Frustrating spins 5/2 on an edge-capped tetrahedron

All 5 sites have spin s = 5/2. H = Σ J Sᵢ·Sⱼ over 8 bonds:
J = 2 on 1–2, 1–3, 1–4
J = 1 on 1–5
J = x on 2–3, 2–4, 2–5, 3–4
As x rises from 0, bound the first point x* at which the ground state's total spin changes.

Bounds are rounded outwards (lower ones down, upper ones up), and the intercepts and slopes of the states' lines are rounded up. Percentages come from the printed bounds.

Write H = A + xB. For x ≤ 0, Lieb–Mattis applies to the sublattices {1} and {2,3,4,5}, of spins 5/2 and 4×5/2 = 10, so S = 15/2. Let E be the lowest energy with S = 15/2, and F that of the other 12 sectors. Certified diagonalization (<0.1 s) gives, at x = 0:
S | multiplets | energy ≥ | slope ⟨B⟩ ≤
7/2 | 120 | −38.205 | 13.576
9/2 | 115 | −40.457 | 15.879
11/2 | 100 | −42.933 | 18.552
13/2 | 79 | −45.581 | 21.578
15/2 | 56 | −48.363 | 24.952
17/2 | 35 | −33.660 | 24.920
19/2 | 20 | −17.119 | 24.907
21/2 | 10 | 1.283 | 24.916
The 5 sectors left out have energy ≥ −36.251.

Split B into solvable pieces, with S(…) summing spins:
  0.5 S(2,3,4)² ≥ 0.5×(1/2)×(3/2) = 0.375
  S₂·S₅ ≥ −(5/2)×(5/2 + 1) = −8.75
Subtract the squares' s(s+1) terms, 1.5×8.75 = 13.125. So B ≥ 0.375 − 8.75 − 13.125 = −21.5. By Weyl, F ≥ −45.581 − 21.5x while E's state at x = 0 gives E ≤ −48.362 + 24.952x, so x* ≥ 2.781/46.452 ≥ 0.0598.

E and F are concave, so they lie above their chords and below their states' lines ⟨A⟩ + x⟨B⟩. The spin holds while one of E's lines is under F's chords, and has changed once one of F's lines is under E's chords. A coarse scan first finds the spin changed at x = 0.5, so start there.
x = 0.5: E ≥ −35.892 with line −48.355 + 24.93x, and F ≥ −36.333 (S = 13/2) with line −44.145 + 15.627x.
  −48.355 + 24.93x minus F's chord is −2.774 at 0 and 0.443 at 0.5, so x* ≥ 0.5×2.774/3.217 ≥ 0.431.
  −44.145 + 15.627x minus E's chord is 4.218 at 0 and −0.4395 at 0.5, so x* ≤ 0.5×4.218/4.6575 ≤ 0.453.
x = 0.44: E ≥ −37.387 with line −48.3576 + 24.9334x, and F ≥ −37.2785 (S = 13/2) with line −44.2885 + 15.9322x.
  [0, 0.44] is safe: at worst, at 0.44, −37.386 < −37.279.
  −48.3576 + 24.9334x minus F's chord is −0.108404 at 0.44 and 0.4421 at 0.5, so x* ≥ 0.44 + 0.06×0.108404/0.550504 ≥ 0.4518.
  −44.2885 + 15.9322x minus E's chord is 0.108668 at 0.44 and −0.4304 at 0.5, so x* ≤ 0.44 + 0.06×0.108668/0.539068 ≤ 0.4521.

So 0.4518 ≤ x* ≤ 0.4521. The width is 0.066% of the lower end, and Weyl's bound reached 13% of that end. Classical spins start to cant near 0.453. Further diagonalization finds a ground state with S = 13/2 at x = 0.453 and 0.5; S = 5/2 at x = 1, 1.5 and 2; S = 3/2 at x = 3; S = 1/2 at x = 5 and 10.